A sum of squares for a compass model in a field on a graph of five sites and six bonds

Each site has a spin ½ with Pauli matrices X, Y, Z, and a string is a product of these. Enclose the lowest eigenvalue E₀ of
  (a) H = −X₁X₂ − X₁X₃ + 2Y₂Y₃ + Z₂Z₄ + Z₃Z₄ + 2X₄X₅ − 2Z₁ − Z₂ − Z₃ − Z₄ − Z₅
  (b) H = X₁X₂ + X₁X₃ + Y₂Y₃ + Z₂Z₄ + Z₃Z₄ + X₄X₅ − X₁ − X₂ − X₃ − X₄ − X₅

Bounds are rounded outwards (lower ones down, upper ones up). Unless stated otherwise, percentages come from the rounded numbers as printed.

(a) Giving each term its own lowest eigenvalue, E₀ ≥ −14. The aim is to write the energy as a constant plus squares A†A, whose means cannot be negative. H is unchanged by the site permutation (2 3). Average the ground state over the group that this generates, and write ≃ between operators that then have equal means. Then H ≃ −2X₁X₂ + 2Y₂Y₃ + 2Z₂Z₄ + 2X₄X₅ − 2Z₁ − 2Z₂ − Z₄ − Z₅. In A†A, two strings with real coefficients leave a cross term only if they commute, and a relative factor i reverses that. Take
  A₁ = 9X₁X₃ + 8iY₁X₃ − 4X₂X₃
    A₁†A₁ = 161 − 144Z₁ − 72X₁X₂
  A₂ = 6 + 9X₄X₅ + 4iX₄Y₅ + iX₁Y₂Z₄ + 2iX₂Y₃Z₄
    A₂†A₂ = 138 + 108X₄X₅ − 72Z₅ + 18X₁Y₂Y₄X₅ + 36X₂Y₃Y₄X₅ ≃ 138 + 108X₄X₅ − 72Z₅ + 18X₁Y₂Y₄X₅ + 36Y₂X₃Y₄X₅
  A₃ = 4 − X₁X₂ + 2Y₂Y₃ + 2Z₂Z₄ − 2Z₂ + iZ₂Y₄X₅
    A₃†A₃ = 30 − 8X₁X₂ + 16Y₂Y₃ + 16Z₂Z₄ − 16Z₂ − 2X₁Y₂Y₄X₅ − 4X₂Y₃Y₄X₅ − 8Z₄ + 4X₄X₅ ≃ 30 − 8X₁X₂ + 16Y₂Y₃ + 16Z₂Z₄ − 16Z₂ − 2X₁Y₂Y₄X₅ − 4Y₂X₃Y₄X₅ − 8Z₄ + 4X₄X₅
Let W = A₁†A₁ + A₂†A₂ + 9A₃†A₃, and compare it with the energy term by term:
operator | coefficient in W | in 72H
X₁X₂ | −72 + 9·(−8) = −144 | −144
Y₂Y₃ | 9·16 = 144 | 144
Z₂Z₄ | 9·16 = 144 | 144
X₄X₅ | 108 + 9·4 = 144 | 144
Z₁ | −144 | −144
Z₂ | 9·(−16) = −144 | −144
Z₄ | 9·(−8) = −72 | −72
Z₅ | −72 | −72
X₁Y₂Y₄X₅ | 18 + 9·(−2) = 0 | 0
Y₂X₃Y₄X₅ | 36 + 9·(−4) = 0 | 0
1 | 161 + 138 + 9·30 = 569 | 0
So 72H ≃ W − 569. As ⟨W⟩ ≥ 0, E₀ ≥ −569/72 ≥ −7.9028.

For an upper bound, take these blocks side by side (unnormalized, with Z = 1 on ↑):
  7|↑↑↑⟩ + 2|↑↓↓⟩ + |↓↑↓⟩ + |↓↓↑⟩ on sites 1, 2 and 3, with ⟨Z₁⟩ = 51/55, ⟨Z₂⟩ = ⟨Z₃⟩ = 9/11, ⟨X₁X₂⟩ = ⟨X₁X₃⟩ = 18/55, ⟨Y₂Y₃⟩ = −26/55
  |↑↓⟩ − 2|↓↑⟩ on sites 4 and 5, with ⟨Z₄⟩ = −3/5, ⟨Z₅⟩ = 3/5, ⟨X₄X₅⟩ = −4/5
A term's mean is the product of its parts' means in the blocks. This gives ⟨H⟩ = −18/55 − 18/55 + 2·(−26/55) + (9/11)·(−3/5) + (9/11)·(−3/5) + 2·(−4/5) − 2·(51/55) − 9/11 − 9/11 + 3/5 − 3/5 = −422/55 ≤ −7.6727.

Hence −7.9028 ≤ E₀ ≤ −7.6727, a gap of 3.0% of the trial energy's depth below the spectrum's mean (at 0). Numerically (uncertified) E₀ ≈ −7.7846, so the lower bound has 51% of the slack. Of the unrounded lower bound's slack in the ground state, in shares rounded to add up, the squares in turn hold 41%, 32%, 27%.

(b) Term by term, E₀ ≥ −11. Average as before. Then H ≃ 2X₁X₂ + Y₂Y₃ + 2Z₂Z₄ + X₄X₅ − X₁ − 2X₂ − X₄ − X₅. Take
  A₁ = 4 + 2X₁X₃ + Y₂Y₃ + 2Z₃Z₄ − 2X₃
    A₁² = 29 + 16X₁X₃ + 8Y₂Y₃ + 16Z₃Z₄ − 16X₃ − 8X₁ ≃ 29 + 16X₁X₂ + 8Y₂Y₃ + 16Z₂Z₄ − 16X₂ − 8X₁
  A₂ = 1 + X₄X₅ − X₄ − X₅
    A₂² = 4 + 4X₄X₅ − 4X₄ − 4X₅
Let W = A₁² + 2A₂²:
operator | in W | in 8H
X₁X₂ | 16 | 16
Y₂Y₃ | 8 | 8
Z₂Z₄ | 16 | 16
X₄X₅ | 2·4 = 8 | 8
X₁ | −8 | −8
X₂ | −16 | −16
X₄ | 2·(−4) = −8 | −8
X₅ | 2·(−4) = −8 | −8
1 | 29 + 2·4 = 37 | 0
So 8H ≃ W − 37. Thus E₀ ≥ −37/8 = −4.625.

For an upper bound, take these blocks side by side:
  |↑⟩ − |↓⟩ on site 1, with ⟨X₁⟩ = −1
  2|↑↑↑⟩ + 2|↑↑↓⟩ + 2|↑↓↑⟩ + |↑↓↓⟩ + 2|↓↑↑⟩ + |↓↑↓⟩ + 4|↓↓↑⟩ + |↓↓↓⟩ on sites 2, 3 and 4, with ⟨X₂⟩ = ⟨X₃⟩ = 6/7, ⟨X₄⟩ = 24/35, ⟨Y₂Y₃⟩ = −2/7, ⟨Z₂Z₄⟩ = ⟨Z₃Z₄⟩ = −3/7
  |↑⟩ + |↓⟩ on site 5, with ⟨X₅⟩ = 1
This gives ⟨H⟩ = (−1)·(6/7) + (−1)·(6/7) − 2/7 − 3/7 − 3/7 + 24/35 + 1 − 6/7 − 6/7 − 24/35 − 1 = −32/7 ≤ −4.5714.

Hence −4.625 ≤ E₀ ≤ −4.5714, a gap of 1.2% of the trial energy's depth below the spectrum's mean (at 0). Numerically E₀ ≈ −4.5826, so the lower bound has 79% of the slack. The squares hold 100%, 0%.